Testing the harmonic approximation for a hindered plane rotor

(a) A plane rotor has H = −d²/dθ² + V with V = 4 cos θ + 4 cos 2θ, on 2π-periodic functions and in units of its rotational constant. E₀ is its lowest energy. Let C be the estimate of E₀ from the harmonic approximation at the minimum of V. Prove or refute the claim E₀ ≥ C.
(b) As in (a), with V = 9 cos θ + 4 cos 2θ.

Bounds are rounded outwards (lower ones down, upper ones up), and in the proof C is rounded towards E₀. Gaps and percentages come from the rounded numbers as printed.

(a) The ground state has no node, so work among states even in θ. With c = cos θ ∈ [−1, 1], V = 8c² + 4c − 4.

V has its least value −9/2 at c = −1/4, where its second derivative in θ is 15. So C = −9/2 + √(15/2) = √30/2 − 9/2 > −1.77.

Take ψ = 1 − c/2 − c²/2, so that ψ′ = (c + 1/2) sin θ. Averaging over the normalized measure, ⟨cⁿ⁺²⟩/⟨cⁿ⟩ = (n + 1)/(n + 2) and odd moments vanish, so ⟨c²⟩ = 1/2, ⟨c⁴⟩ = 3/8 and ⟨c⁶⟩ = 5/16. Then
  norm = ⟨c⁴/4 + c³/2 − 3c²/4 − c + 1⟩ = 3/32 − 3/8 + 1 = 23/32
  kinetic = ⟨−c⁴ − c³ + 3c²/4 + c + 1/4⟩ = −3/8 + 3/8 + 1/4 = 1/4
  potential = ⟨2c⁶ + 5c⁵ − 5c⁴ − 13c³ + 7c² + 8c − 4⟩ = 5/8 − 15/8 + 7/2 − 4 = −7/4
and E₀ ≤ (1/4 − 7/4)/(23/32) = −48/23 < −2.08. That is less than C, so the claim is false.

A valid lower bound. For real W(θ), integrating ‖ψ′ + Wψ‖² by parts gives H = A†A + U, with A = d/dθ + W and U = V + W′ − W². As A†A ≥ 0, E₀ ≥ inf U, and a number lies under U if the difference can be written with no negative term. With W = (bc + a) sin θ, U = b²c⁴ + 2abc³ + (a² − b² + 2b + 8)c² + (−2ab + a + 4)c − a² − b − 4, and inf U is largest near a = −0.830 and b = −2.23. For W = (−11c/5 − 4/5) sin θ,
  W′ = −22c²/5 − 4c/5 + 11/5 and W² = −121c⁴/25 − 88c³/25 + 21c²/5 + 88c/25 + 16/25
  U = 121c⁴/25 + 88c³/25 − 3c²/5 − 8c/25 − 61/25
  U + 21/8 = (121/25)(c² + 4c/11 − 1/6)² + (28/75)(c + 5/14)² + 37/12600 ≥ 0
so E₀ ≥ −21/8 > −2.63.

So −2.63 ≤ E₀ ≤ −2.08, a gap of 25% of the zero-point energy (2.21). Numerically (uncertified) E₀ ≈ −2.293. On the same scale the lower bound misses it by 15%, and the upper by 9.6%. C ≈ −1.761 lies above the numerical E₀ by 24% of that scale.

(b) With c = cos θ ∈ [−1, 1], V = 8c² + 9c − 4.

V has its least value −209/32 at c = −9/16, where its second derivative in θ is 175/16. So C = −209/32 + √(175/32) = 5√14/8 − 209/32 > −4.193.

Take ψ = 1 − c, so that ψ′ = sin θ. Averaging over the normalized measure, ⟨cⁿ⁺²⟩/⟨cⁿ⟩ = (n + 1)/(n + 2) and odd moments vanish, so ⟨c²⟩ = 1/2 and ⟨c⁴⟩ = 3/8. Then
  norm = ⟨c² − 2c + 1⟩ = 1/2 + 1 = 3/2
  kinetic = ⟨−c² + 1⟩ = −1/2 + 1 = 1/2
  potential = ⟨8c⁴ − 7c³ − 14c² + 17c − 4⟩ = 3 − 7 − 4 = −8
and E₀ ≤ (1/2 − 8)/(3/2) = −5. That is less than C, so the claim is false.

A valid lower bound. With W = (bc + a) sin θ, U = b²c⁴ + 2abc³ + (a² − b² + 2b + 8)c² + (−2ab + a + 9)c − a² − b − 4, and inf U is largest near a = −1.76 and b = −1.91. For W = (−15c/8 − 7/4) sin θ,
  W′ = −15c²/4 − 7c/4 + 15/8 and W² = −225c⁴/64 − 105c³/16 + 29c²/64 + 105c/16 + 49/16
  U = 225c⁴/64 + 105c³/16 + 243c²/64 + 11c/16 − 83/16
  U + 157/30 = (225/64)(c² + 14c/15 + 1/10)² + (1/32)(c + 1/2)² + 11/3840 ≥ 0
so E₀ ≥ −157/30 > −5.234.

So −5.234 ≤ E₀ ≤ −5.000, a gap of 17% of the zero-point energy (1.36). Numerically (uncertified) E₀ ≈ −5.1672. On the same scale the lower bound misses it by 4.9%, and the upper by 12%. C ≈ −4.1927 lies above the numerical E₀ by 72% of that scale.